Replacing the long-range repulsion in a C₇H₇ radical with one triangle by a short-range lower bound

The molecule is C₇H₇, with the SMILES [CH2]C=C1C=C1C=C. Its seven carbons, numbered in that order, have one π orbital each, and the seven bonds are 1–2–…–7 and 3–5. The Hamiltonian is H = −t Σ hᵢⱼ + U Σ nᵢ↑nᵢ↓ + Σ Vᵢⱼ(nᵢ − 1)(nⱼ − 1), where hᵢⱼ = Σσ (c†ᵢσ cⱼσ + h.c.) hops along a bond. Here t = 2.4 eV and U = 11.26 eV. The geometry is idealized as flat, with bonds of 1.4 Å, regular rings, radial bonds from the rings and 120° angles in the chains; 1–2–3–5 and 3–5–6–7 are trans. The last sum has each pair of atoms once. At r Å apart, Vᵢⱼ is Ohno's form U/√(1 + (Ur/14.4)²) rounded to 0.01 eV, which at the shortest distances gives 7.59 eV at 1.40 Å, 5.25 eV at 2.425 Å and 4.81 eV at 2.705 Å.

E₀ is the lowest energy of this finite Pariser–Parr–Pople model with seven π electrons. How much of the repulsion can a short-range model keep, while staying below it as an operator?

Bounds are rounded outwards (lower ones down, upper ones up), and the uniform repulsion W is rounded down. Errors come from the printed numbers.

Up to one-body terms the repulsion is ½Σᵢⱼ Vᵢⱼnᵢnⱼ, with Vᵢᵢ = U. Its rows for inequivalent atoms are:
atom 1: 11.26, 7.59, 5.25, 4.01, 3.57, 2.75, 2.26
atom 2: 7.59, 11.26, 7.59, 4.81, 4.81, 3.57, 2.75
atom 3: 5.25, 7.59, 11.26, 7.59, 7.59, 4.81, 3.57
atom 4: 4.01, 4.81, 7.59, 11.26, 7.59, 4.81, 4.01

Put xᵢ = nᵢ − ρᵢ, with ρ = (1.03, 1.04, 1.01, 0.84, 1.01, 1.04, 1.03) rounded from the symmetry-averaged density of H's numerical ground state, so that Σxᵢ = 0; all eigenvalues below are on such neutral vectors. If V − W is positive semidefinite on them, dropping ½x·(V − W)x can only lower the energy. This is Onsager's argument, and it leaves the repulsion W and a one-body potential. The simpler model's ground state, tried in the full H, also gives an upper bound. A uniform on-site W can be as large as V's least eigenvalue, 2.095 eV, whose charge pattern is (0.15, −0.41, 0.56, 0.00, −0.56, 0.41, −0.15). With W = 2.09 eV, the dropped term's mean in H's numerical ground state is spread over V's eigenvectors as follows.

eigenvalue v | ⟨x²⟩ along it | ½(v − 2.09)⟨x²⟩
2.095 | 0.5652 | 0.001
2.448 | 0.6704 | 0.120
4.114 | 0.4406 | 0.446
4.528 | 0.4862 | 0.593
8.978 | 0.1721 | 0.593
14.151 | 0.0759 | 0.458

A small semidefinite program then chooses, for each of three ranges, a W that is positive semidefinite on neutral vectors and makes that mean nearly least, and V − W ⪰ 0 is checked exactly after rounding. The table has one entry of each symmetry class where some W isn't 0.

atom or pair | V | W on-site | W up to one bond | W up to two bonds
1 | 11.26 | 5.44 | 6.76 | 8.99
2 | 11.26 | 0.57 | 6.58 | 7.68
3 | 11.26 | 2.40 | 3.56 | 6.14
4 | 11.26 | 2.99 | 5.64 | 5.32
1–2 | 7.59 | 0 | 3.27 | 4.84
2–3 | 7.59 | 0 | 1.60 | 3.26
3–4 | 7.59 | 0 | 1.30 | 2.07
3–5 | 7.59 | 0 | 1.17 | 2.48
1–3 | 5.25 | 0 | 0 | 1.68
2–4 | 4.81 | 0 | 0 | 0.07
2–5 | 4.81 | 0 | 0 | 0.48

Each interacting model's energy is certified by Cholesky factorization in every spin sector, in about 0.2 s. The best determinant found gives −13.190 eV, which is 0.846 eV above the last row's upper bound. Errors are measured from that bound, as shares of this correlation energy.

W | largest eigenvalue of V − W | dropped term's mean in H's state | Σ⟨nᵢ↑nᵢ↓⟩ in the simpler model | E₀ ≥ | E₀ ≤ | lower bound's error
none (Hartree) | 14.15 | 4.729 | 1.70 | −19.979 | −12.624 | 702%
uniform on-site | 12.06 | 2.211 | 1.47 | −16.690 | −13.433 | 314%
on-site | 11.52 | 1.569 | 1.37 | −15.951 | −13.578 | 226%
up to one bond | 4.61 | 0.489 | 1.29 | −14.566 | −13.989 | 63%
up to two bonds | 0.39 | 0.100 | 1.23 | −14.138 | −14.034 | 12%
all of V | 0.00 | 0.000 | 1.22 | −14.037 | −14.036 | –

Cutting V off in the fluctuations x, while keeping the one-body potential, isn't safe. Taking U alone or U and the bonds' Vᵢⱼ as W leaves least eigenvalues of −9.17 and −10.75 eV in V − W, and gives energies of about −7.897 and −14.581 eV, the first of which is above E₀.